Density-matrix conditions for the cation of oxamide in the Hubbard model

The neutral parent is C₂H₄N₂O₂, with the SMILES NC(=O)C(N)=O. Its six heavy atoms, numbered in that order, have one π orbital each, and the five bonds are 1–2–3, 4–5, 2–4 and 4–6. The Hamiltonian is H = −t Σ hᵢⱼ + Σ εᵢnᵢ + U Σ nᵢ↑nᵢ↓, where hᵢⱼ = Σσ (c†ᵢσ cⱼσ + h.c.) hops along a bond. Here t = 1 and U = 2, so energies are in units of t. The site energy εᵢ is −2.5 on nitrogens 1 and 5, −1 on oxygens 3 and 6, and 0 elsewhere.

We bound E₀, the lowest energy of this finite lattice model with seven π electrons and any spin, by minimizing ⟨H⟩ under conditions that every two-electron density matrix obeys. The dual solutions are verified in interval arithmetic.

Bounds are rounded outwards (lower ones down, upper ones up). Gaps, gains and their percentages come from the printed numbers, and those marked ≤ are rounded up.

The Hückel levels are −3.111, −2.807, −1.591, −1.316, 0.202 and 1.624, so seven free electrons leave an open shell, with one in the orbital at −1.316. The best determinant found gives E₀ ≤ −11.8346 and a Lanczos vector of spin 1/2 over 300 determinants gives E₀ ≤ −12.0406, a correlation energy of 0.2060.

Averaged over spin rotations and the symmetry (1↔5, 2↔4, 3↔6), the one- and two-electron density matrices have 201 distinct entries, which fix ⟨H⟩ and are tied by ⟨Σnᵢ⟩ = 7 and ⟨c†c(Σnᵢ − 7)⟩ = 0. Condition D asks for ⟨A†A⟩ ≥ 0 for every combination A of products cc, which gives blocks of 21 singlet and 15 triplet pairs. Alone, it lets all 21 electron pairs take the ground state of two electrons with the one-body terms divided by 6. That energy is at least −0.9924 for a singlet and −0.9864 for a triplet, so E₀ ≥ 21×(−0.9924) = −20.8404. This puts 4.60 electrons in one orbital.

Q does the same for c†c†, and G for c†c less a constant, with 36 charge and 36 spin operators. T1 and T2 ask for ⟨A†A + AA†⟩ ≥ 0 with A made of ccc or of c†cc, in which three-electron terms cancel; T2 has 216 spin-½ and 90 spin-3/2 operators. Symmetry splits the blocks further.

conditions | largest block | seconds | E₀ ≥ | gap/correlation energy
DQ | 12 | 0.1 | −12.340 | 145%
DG | 18 | 0.4 | −12.272 | 112%
DQG | 18 | 0.4 | −12.1028 | 30%
DQG + T1 | 35 | 0.6 | −12.0640 | 11%
DQG + T2 terms within a bond | 18 | 0.3 | −12.1028 | 30%
DQG + T2 terms on any two atoms | 48 | 0.5 | −12.0816 | 20%
DQG + T1 + T2 | 108 | 3.1 | −12.0495 | 4.3%
DQG at Sᶻ = ½, without the spin average | 36 | 2.1 | −12.0594 | 9.1%

The optima found violate the missing conditions by these lowest eigenvalues, for A with a unit vector of coefficients over distinct products of spin orbitals.

optimum | Q (singlet, triplet) | G (charge, spin) | T1 (spin ½, 3/2) | T2 (spin ½, 3/2)
D | −2.5, −2.5 | −8.1, −12 | −2.5, −2.5 | −12, −12
DQ | imposed | −0.089, −0.078 | −0.049, −0.045 | −0.12, −0.097
DG | −0.22, −0.012 | imposed | −0.22, −0.018 | −0.23, −0.027
DQG | imposed | imposed | −0.012, −0.016 | −0.018, −0.023
DQG + T1 | imposed | imposed | imposed | −0.0043, −0.0056

A most violated T2 operator at the DQG optimum has 0%, 40% and 60% of its weight on one, two and three atoms. Of the 0.0533 that T1 and T2 gain together, T1 alone brings 73% and T2 within bonds 0%. Taking one block out of DQG lowers its unrounded bound by 0.157 for Q's singlets, 0.075 for G's spin block, 0.018 for D's singlets, 0.013 for G's charge block and 0.002 for Q's triplets, and by under 0.001 for D's triplets. Some of the uncertified optimal moments compare with the symmetry-averaged trial state's as follows.

moment | DQ | DQG | all five | trial state
⟨n₁⟩ | 1.656 | 1.692 | 1.702 | 1.708
⟨n₂⟩ | 0.782 | 0.747 | 0.738 | 0.735
⟨n₃⟩ | 1.062 | 1.061 | 1.061 | 1.058
⟨n₁↑n₁↓⟩ | 0.658 | 0.698 | 0.710 | 0.717
⟨n₂↑n₂↓⟩ | 0.056 | 0.086 | 0.093 | 0.093
⟨n₃↑n₃↓⟩ | 0.125 | 0.148 | 0.154 | 0.154
⟨h₁₂⟩ | 1.087 | 1.079 | 1.080 | 1.081
⟨h₂₃⟩ | 1.211 | 1.176 | 1.175 | 1.174
⟨h₂₄⟩ | 0.695 | 0.741 | 0.736 | 0.734
⟨S₁·S₂⟩ | −0.217 | −0.149 | −0.141 | −0.138
⟨S₂·S₃⟩ | −0.364 | −0.234 | −0.222 | −0.220
⟨S₂·S₄⟩ | −0.090 | −0.065 | −0.057 | −0.055
natural occupation 3 | 1.863 | 1.896 | 1.905 | 1.909
natural occupation 4 | 1.066 | 1.031 | 1.010 | 1.003
natural occupation 5 | 0.105 | 0.095 | 0.098 | 0.095

As the electron number N varies, the first three rungs give these lower bounds.

N | best determinant | trial spin | E₀ ≤ | DQ | DG | DQG | last gap/correlation energy
6 | −11.723 | 1 | −11.885 | −12.199 | −12.043 | −11.946 | 38%
7 | −11.8346 | 1/2 | −12.0406 | −12.340 | −12.272 | −12.1028 | 30%
8 | −11.6652 | 0 | −11.9286 | −12.137 | −11.985 | −11.9366 | 3.0%
9 | −10.335 | 1/2 | −10.457 | −10.565 | −10.644 | −10.474 | 14%
10 | −8.58168 | 0 | −8.72360 | −8.72361 | −8.779 | −8.72361 | ≤0.01%